Bounds on the lowest ²Σ⁺ and ⁴Π levels of CLi⁶⁺ at R = 0.6 bohr

Three electrons move in the continuum around fixed nuclei: C and Li are a distance R apart, where R = 0.6. In atomic units Ĥ = h₁ + h₂ + h₃ + 1/r₁₂ + 1/r₁₃ + 1/r₂₃, with h = −∇²/2 − 6/r_C − 3/r_Li. Energies omit the nuclear repulsion, 18/0.6 = 30. The point group is C∞v, of whose rotations about the z axis only multiples of 45° are used to sort the states. In each of the sectors ²Σ⁺ (totally symmetric) and ⁴Π (transforming like x), the levels are E₀ ≤ E₁ ≤ …, with each multiplet counted once. Enclose E₀.

Bounds are rounded outwards (lower ones and ρ down, upper ones up). Percentage gaps come from the printed numbers.

The simplest bound unites the centres. With the hydrogen-like g_A = −∇²/2 − 9/r_A, h = (2/3)g_C + (1/3)g_Li, so dropping the repulsion and filling each g's shells gives at least −91.125 for doublets (1s² 2s) and −60.75 for quartets (1s 2s 2p). The states of h below −1.98 are counted by the eigenvalues above 1 of its Birman–Schwinger kernel. Expanding that in 1300 Sturmians, with a bound on the rest, shows that eigenvalue number 31 is at most 0.941, so there are only 30: 10×σ + 6×π + 3×δ + φ. Gaussian orbitals |i⟩ approximate those, and 7×σ + 3×π + δ more allow for correlation. Bounds on their residuals prove h ≥ Σ eᵢ|i⟩⟨i| − 1.98(1 − P), where P projects on all 45. These are the main ones used below, with their radius about the centre of charge, their mean inverse distance from each kind of centre (which shows where they sit) and their e:

orbital | √⟨r²⟩ | ⟨1/r_C⟩ | ⟨1/r_Li⟩ | e
1σ | 0.337 | 5.90 | 1.81 | −23.162
2σ | 0.571 | 2.06 | 3.54 | −12.331
1π | 0.748 | 1.73 | 1.42 | −8.307
3σ | 0.991 | 1.66 | 1.00 | −7.248
4σ | 1.1 | 1.22 | 1.30 | −5.001
5σ | 1.4 | 0.94 | 1.20 | −4.898
2π | 1.2 | 1.02 | 1.06 | −4.607
1δ | 1.3 | 0.90 | 0.86 | −4.220
3π | 1.7 | 0.84 | 0.74 | −3.949
1φ | 2.2 | 0.54 | 0.53 | −2.473

Without repulsion a configuration has its bare energy, the sum of its e. Bazley's projection restores part of the repulsion: by Cauchy–Schwarz, 1/r₁₂ is at least the operator that is (Q r₁₂ Q)⁻¹ on a set Q of orbital pairs and 0 elsewhere. One use of it is to split Ĥ into pairs, as half the sum of hᵢ + hⱼ + 2/rᵢⱼ. Each term is then above −32.437 (³Σ⁺) as a triplet and −39.955 (¹Σ⁺) as a singlet. That gives (3/4)(−32.437 − 39.955) ≥ −54.294 for doublets, which have on average 3/2 pairs of each kind, and (3/2)(−32.437) ≥ −48.656 for quartets, whose three pairs are all triplets. With the three projected repulsions kept together, a state with an electron outside P is only known to lie above the other two electrons' bound plus that electron's −1.98. That is a ceiling on the bounds, at −43.035 − 1.98 = −45.015 for doublets and −33.941 − 1.98 = −35.921 for quartets. With all pairs in Q, the sectors with the lowest bounds are:

sector | lowest configuration | bare | configurations | E₀ ≥
²Σ⁺ | (1σ)² 2σ | −23.162 − 23.162 − 12.331 = −58.655 | 3698 | −52.113
²Π | (1σ)² 1π | −23.162 − 23.162 − 8.307 = −54.631 | 5118 | −48.444
²Δ | (1σ)² 1δ | −23.162 − 23.162 − 4.220 = −50.544 | 3740 | −45.656
²Φ | (1σ)² 1φ | −23.162 − 23.162 − 2.473 = −48.797 | 2462 | ceiling
⁴Π | 1σ 2σ 1π | −23.162 − 12.331 − 8.307 = −43.800 | 2429 | −39.610
⁴Σ⁺ | 1σ 2σ 3σ | −23.162 − 12.331 − 7.248 = −42.741 | 1574 | −39.039
⁴Δ | 1σ 2σ 1δ | −23.162 − 12.331 − 4.220 = −39.713 | 1737 | −36.600
⁴Σ⁻ | 1σ (1π)² | −23.162 − 8.307 − 8.307 = −39.776 | 1132 | ceiling
⁴Φ | 1σ 2σ 1φ | −23.162 − 12.331 − 2.473 = −37.966 | 1141 | ceiling

The next bare energies in ²Σ⁺ are (1σ)² 3σ at −53.572, (1σ)² 4σ at −51.325 and (1σ)² 5σ at −51.222. The next bare energies in ⁴Π are 1σ 2σ 2π at −40.100, 1σ 2σ 3π at −39.442 and 1σ 1π 3σ at −38.717. With Q limited to pairs of the lowest orbitals (27 s in all), the ceiling and the first two levels' bounds are:

orbitals | ²Σ⁺ ceiling | E₀ ≥ | E₁ ≥ | ⁴Π ceiling | E₀ ≥ | E₁ ≥
2 | −45.537 | −52.981 | −50.806 | −36.086 | −42.414 | −38.719
4 | −45.525 | −52.968 | −50.794 | −36.086 | −40.020 | −38.714
5 | −45.467 | −52.890 | −48.505 | −36.069 | −39.994 | −38.697
7 | −45.450 | −52.803 | −48.481 | −36.037 | −39.955 | −38.665
13 | −45.444 | −52.793 | −48.469 | −36.036 | −39.881 | −37.009
17 | −45.423 | −52.748 | −48.394 | −36.023 | −39.864 | −36.995
30 | −45.414 | −52.735 | −48.368 | −36.020 | −39.841 | −36.959
37 | −45.323 | −52.558 | −48.207 | −35.982 | −39.732 | −36.885
45 | −45.015 | −52.113 | −47.831 | −35.921 | −39.610 | −36.814

For a normalized ψ of K symmetrized correlated Gaussians, λ = ⟨Ĥ⟩ is an upper bound and r = (Ĥ − λ)ψ is the residual. If λ < ρ ≤ E₁, then (Ĥ − E₀)(Ĥ − ρ) ≥ 0, which gives Temple's E₀ ≥ λ − ‖r‖²/(ρ − λ). Even with half its kinetic energy, h is certified to stay above −43. So with T the electrons' kinetic energy and any s > 0, Ĥ + c ≥ (T + s)/2 for c = 129 + s/2. Dividing the product by Ĥ + c discounts the residual's short wavelengths, and gives the weighted bound E₀ ≥ λ − μ(ρ + c)/(ρ − λ) for a certified μ ≥ 2⟨r|(T + s)⁻¹|r⟩. Both norms are rounded up far enough to cover the rounding of λ.

²Σ⁺ has ρ = −47.84, s = 50 and c = 154:

K | λ | ‖r‖² | μ | Temple's bound | weighted bound | seconds
4 | −51.018 | 482 | 0.863 | −202.7 | −79.847 | 0.3
8 | −51.427 | 378 | 0.471 | −156.9 | −65.367 | 0.6
16 | −51.673 | 271 | 0.230 | −122.4 | −58.044 | 1.4
32 | −51.774 | 160 | 0.0581 | −92.5 | −53.342 | 3.1
64 | −51.800 | 84.3 | 0.0143 | −73.1 | −52.184 | 9.5
128 | −51.8062 | 38.8 | 0.00269 | −61.59 | −51.8783 | 34
256 | −51.8072 | 19.5 | 0.000485 | −56.73 | −51.8202 | 130

In the last row ρ − λ = 3.9672, so the weighted bound subtracts 0.000485·106.16/3.9672 ≤ 0.0130.

⁴Π has ρ = −36.82, s = 50 and c = 154 (its Gaussians also reach ⁴Φ, which Bazley's bound puts above −35.921):

K | λ | ‖r‖² | μ | Temple's bound | weighted bound | seconds
4 | −38.716 | 311 | 0.672 | −202.8 | −80.249 | 0.4
8 | −39.197 | 243 | 0.396 | −141.5 | −58.719 | 1.0
16 | −39.444 | 161 | 0.159 | −100.9 | −46.545 | 2.8
32 | −39.530 | 96.0 | 0.0456 | −75.0 | −41.502 | 7.0
64 | −39.550 | 58.3 | 0.0143 | −61.0 | −40.164 | 19
128 | −39.557 | 33.4 | 0.00313 | −51.8 | −39.692 | 61
256 | −39.5582 | 14.2 | 0.000827 | −44.75 | −39.5936 | 190

In the last row ρ − λ = 2.7382, so the weighted bound subtracts 0.000827·117.18/2.7382 ≤ 0.0354.

Here are the lower bounds together. In brackets is each one's gap to the best upper bound, relative to the ionization energy (the ion's ground energy, from a separate trial function, less this level's upper bound: −42.797 + 51.807 = 9.010 for ²Σ⁺) and the mean electron repulsion (4.048 for ⁴Π).

method | ²Σ⁺ | ⁴Π
united centres | −91.125 (436%) | −60.75 (524%)
bare | −58.655 (76%) | −43.800 (105%)
pairs | −54.294 (28%) | −48.656 (225%)
Bazley, 45 orbitals | −52.113 (3.4%) | −39.610 (1.3%)
Temple | −56.73 (55%) | −44.75 (128%)
weighted | −51.8202 (0.14%) | −39.5936 (0.87%)
E₀ ∈ | [−51.8202, −51.8072] | [−39.5936, −39.5582]

⁴Π − ²Σ⁺ is in [12.2136, 12.2620], and the first row whose bound on ⁴Π proves that order is "bare". Adding 30 for the centres puts ²Σ⁺ above −21.821, at least 15.026 above separated ground-state C⁴⁺ + Li²⁺ (at most −(6 − 5/16)² − 9/2 ≤ −36.847, by a screened 1s² trial function). The lowest doublet is ²Σ⁺, as the same methods give ²Π ≥ −48.444, ²Δ ≥ −45.656 and at least −45.015 in every other sector. The lowest quartet is ⁴Π, as the same methods give ⁴Σ⁺ ≥ −39.039, ⁴Δ ≥ −36.600 and at least −35.921 in every other sector. The last trial functions have these means, which are not bounds (Σ runs over the electrons or their pairs, and equivalent centres are averaged):

state | kinetic energy | r₁₂ | Σ1/rᵢⱼ | Σ1/r_C | Σ1/r_Li
²Σ⁺ | 41.033 | 0.640 | 6.547 | 13.066 | 6.996
⁴Π | 31.951 | 0.881 | 4.048 | 9.328 | 6.530